Classical Heisenberg spins on the Shastry–Sutherland lattice, with J₁, J₂, J₄, J₅ and J₇

The infinite Shastry–Sutherland lattice has sites (1,−2), (−2,−1), (2,1), (−1,2), repeated with periods (6,0) and (0,6), with metric R² = x² + y². Each site has a classical unit vector S in three dimensions, and H = Σ J Sᵢ·Sⱼ, counting each pair once, with couplings labelled by symmetry class.

class | R² | example | pairs per site
1 | 8 | (4,−1) to (2,1) | 1/2
2 | 10 | (2,1) to (−1,2) | 2
4 | 32 | (1,−2) to (5,2) | 1/2
5 | 34 | (1,−2) to (−4,1) | 2
7 | 58 | (−5,−2) to (2,1) | 2

Bound the ground-state energy per site, E₀, for (J₁, J₂, J₄, J₅, J₇) = (10, 1, 11, −7, 8), (10, 1, 5, 4, 1), (−10, 3, 1, 6, 4) and (10, 9, −3, 4, 1).

Decimal bounds are rounded outwards (lower ones down, upper ones up). The field that saturates the spins is rounded up, and gaps come from the printed bounds.

The Luttinger–Tisza method relaxes |S| = 1 on every site to ⟨|S|²⟩ = 1 on average. The energy is then a quadratic form in Fourier modes, so E₀ ≥ min λ(k), where λ is the lowest eigenvalue of Λ = ½ Σ J e^(ik·r), summed over the separations r from one sublattice to another. Here k·r = ux + vy, and the sublattices are those of (2,1), (1,−2), (−1,2) and (−2,−1). The nonzero upper entries are
Λ₁₂ = Λ₃₄ = (1/2)J₂(e^(i(−u+3v)) + e^(i(−u−3v))) + (1/2)J₅(e^(i(5u+3v)) + e^(i(5u−3v))) + (1/2)J₇(e^(i(−7u+3v)) + e^(i(−7u−3v)))
Λ₁₃ = Λ₂₄ = (1/2)J₂(e^(i(3u+v)) + e^(i(−3u+v))) + (1/2)J₅(e^(i(3u−5v)) + e^(i(−3u−5v))) + (1/2)J₇(e^(i(3u+7v)) + e^(i(−3u+7v)))
Λ₁₄ = (1/2)J₁ e^(i(2u−2v)) + (1/2)J₄ e^(i(−4u+4v))
Λ₂₃ = (1/2)J₁ e^(i(−2u−2v)) + (1/2)J₄ e^(i(4u+4v))

Symmetric points of the zone, with some exact eigenvalues, are:
k₁ = (0°, 0°): (J₁ − 4J₂ + J₄ − 4J₅ − 4J₇)/2, (−J₁ − J₄)/2 (×2), (J₁ + 4J₂ + J₄ + 4J₅ + 4J₇)/2
k₂ = (30°, 0°)
k₃ = (30°, 30°): (−J₁ − J₄)/2 (×2), (J₁ + J₄)/2 (×2)

For (10, 1, 11, −7, 8), in terms of each class's mean C = ⟨Sᵢ·Sⱼ⟩, the energy per site is E = 5C₁ + 2C₂ + (11/2)C₄ − 14C₅ + 16C₇ ≥ −85/2. A squared sum of the spins a, b, c, … of a cluster is never negative, and averaging it over the cluster's symmetry images constrains these means. Brackets give the classes of its pairs. Elaborate squares can do better than simple ones, but are listed only where they match the best bound from λ.
On the triangle a (4,−1), b (−1,2), c (1,4) [bc in class 1; ab, ac in 5], L₁ = ⟨|b + c − a|²⟩ = 3 + 2C₁ − 4C₅ ≥ 0.
On the 4-site cluster a (4,−1), b (2,1), c (−1,2), d (1,4) [ab, cd in 1; bc, bd in 2; ac, ad in 5], ⟨|b + c + d − a|²⟩ = 4 + 4C₂ − 4C₅, so L₂ = 1 + C₂ − C₅ ≥ 0.
On (1,−2), (5,2), (−2,5) [ab in 4; ac, bc in 7], L₃ = ⟨|a + b + c|²⟩ = 3 + 2C₄ + 4C₇ ≥ 0.
On the sites of L₂, L₄ = ⟨|b + c + d − 2a|²⟩ = 7 − 2C₁ + 4C₂ − 8C₅ ≥ 0.
On the sites of L₃, ⟨|a + b + 2c|²⟩ = 6 + 2C₄ + 8C₇, so L₅ = 3 + C₄ + 4C₇ ≥ 0. So E + 23 = (11/4)L₁ + L₂ + (3/2)L₃ + (1/4)L₄ + (5/2)L₅ ≥ 0.
In floating point, λ = −21/2, −1/2, −21/2 at the symmetric points. The least found is −21.2634, at k = (10°, 10°). A grid of N steps along each reciprocal period misses at most B(2π/N)²/8, where B sums bounds on Λ's second derivatives in those phases. With B = 410/9, the grids N = 8, 64, 8192 (refined only where needed, in interval arithmetic) have the least λ = −20.0852, −21.2443, −21.2634, and so prove E₀ ≥ −23.6, −21.300, −21.2635, in 0.3 s. The eigenvector there would need |S|² = (0.67, 1.33, 1.33, 0.67) on the sublattices.
Coplanar spins at azimuth k·r + φ on the site at r (one φ for each sublattice), with k = (10.5°, 10.5°), φ = (0°, −83.2°, 83.2°, 0°), all at polar angle 90° (as whenever none is given), have C = (0.217516, −0.055023, 0.332274, 0.733145, −0.783104) and E ≤ −19.9886. So −21.2635 ≤ E₀ ≤ −19.9886. Relative to the size of the upper bound, the gaps were 113% (bonds), 15% (squares) and 6.4% (Luttinger–Tisza). The lower bound used only ⟨|S|²⟩ = 1, so it holds for every mode. The uniform mode has eigenvalue 29/2, so at magnetization M, E ≥ −21.2635 + 35.7635M², and a field h ≥ 71.53, which adds −hM, saturates the spins.

For (10, 1, 5, 4, 1), E = 5C₁ + 2C₂ + (5/2)C₄ + 8C₅ + 2C₇ ≥ −39/2.
On the rhombus a (1,−2), b (4,−1), c (2,1), d (5,2) [bc in 1; ab, ac, bd, cd in 2; ad in 4], ⟨|b + c − a − d|²⟩ = 4 + 2C₁ − 8C₂ + 2C₄, so L₆ = 2 + C₁ − 4C₂ + C₄ ≥ 0.
On the sites of L₂, ⟨|a + b + c + d|²⟩ = 4 + 4C₁ + 4C₂ + 4C₅, so L₇ = 1 + C₁ + C₂ + C₅ ≥ 0.
On the sites of L₁, L₈ = ⟨|a + b + c|²⟩ = 3 + 2C₁ + 4C₅ ≥ 0.
On a (1,−2), b (2,1), c (5,2), d (−2,5) [ab, bc in 2; ac, bd in 4; ad, cd in 7], ⟨|a + b + c + d|²⟩ = 4 + 4C₂ + 4C₄ + 4C₇, so L₉ = 1 + C₂ + C₄ + C₇ ≥ 0. So E + 55/6 = (1/3)L₆ + (4/3)L₇ + (5/3)L₈ + 2L₉ + (1/6)(1 + C₄) ≥ 0.
Here λ = −15/2, −4.7170, −15/2 at the symmetric points. The least found is −8.7212, at k = (14.6°, 0°). With B = 44/3, the grids N = 8, 64, 8192 have the least λ = −8.7189, −8.7189, −8.72117, and so prove E₀ ≥ −9.9, −8.737, −8.7212.
Coplanar spins with k = (0°, 14.6°), φ = (0°, 180°, −31.4°, 148.6°) have C = (−0.490904, 0.117780, −0.891007, −0.485225, −0.196447) and E ≤ −8.7211. So −8.7212 ≤ E₀ ≤ −8.7211. The gaps were 124% (bonds), 5.1% (squares) and 0.0011% (Luttinger–Tisza, all from the grid and rounding).

For (−10, 3, 1, 6, 4), E = −5C₁ + 6C₂ + (1/2)C₄ + 12C₅ + 8C₇ ≥ −63/2. Better, E + 61/2 = (1/2)L₉ + 5(1 − C₁) + (11/2)(1 + C₂) + 12(1 + C₅) + (15/2)(1 + C₇) ≥ 0.
Here λ = −61/2, −8.9022, −9/2 at the symmetric points. The least found is −61/2, at k₁.
Collinear spins with k = (0°, 0°), φ = (0°, 180°, 180°, 0°) have C = (1, −1, 1, −1, −1) and E = −61/2. So E₀ = −61/2. The gaps were 3.3% (bonds) and 0 (squares).

For (10, 9, −3, 4, 1), E = 5C₁ + 18C₂ − (3/2)C₄ + 8C₅ + 2C₇ ≥ −69/2. Better, E + 49/2 = 5L₇ + 13(1 + C₂) + (3/2)(1 − C₄) + 3(1 + C₅) + 2(1 + C₇) ≥ 0.
Here λ = −49/2, −7.6322, −7/2 at the symmetric points. The least found is −49/2, at k₁.
Collinear spins with k = (0°, 0°), φ = (0°, 180°, 180°, 0°) have C = (1, −1, 1, −1, −1) and E = −49/2. So E₀ = −49/2. The gaps were 41% (bonds) and 0 (squares).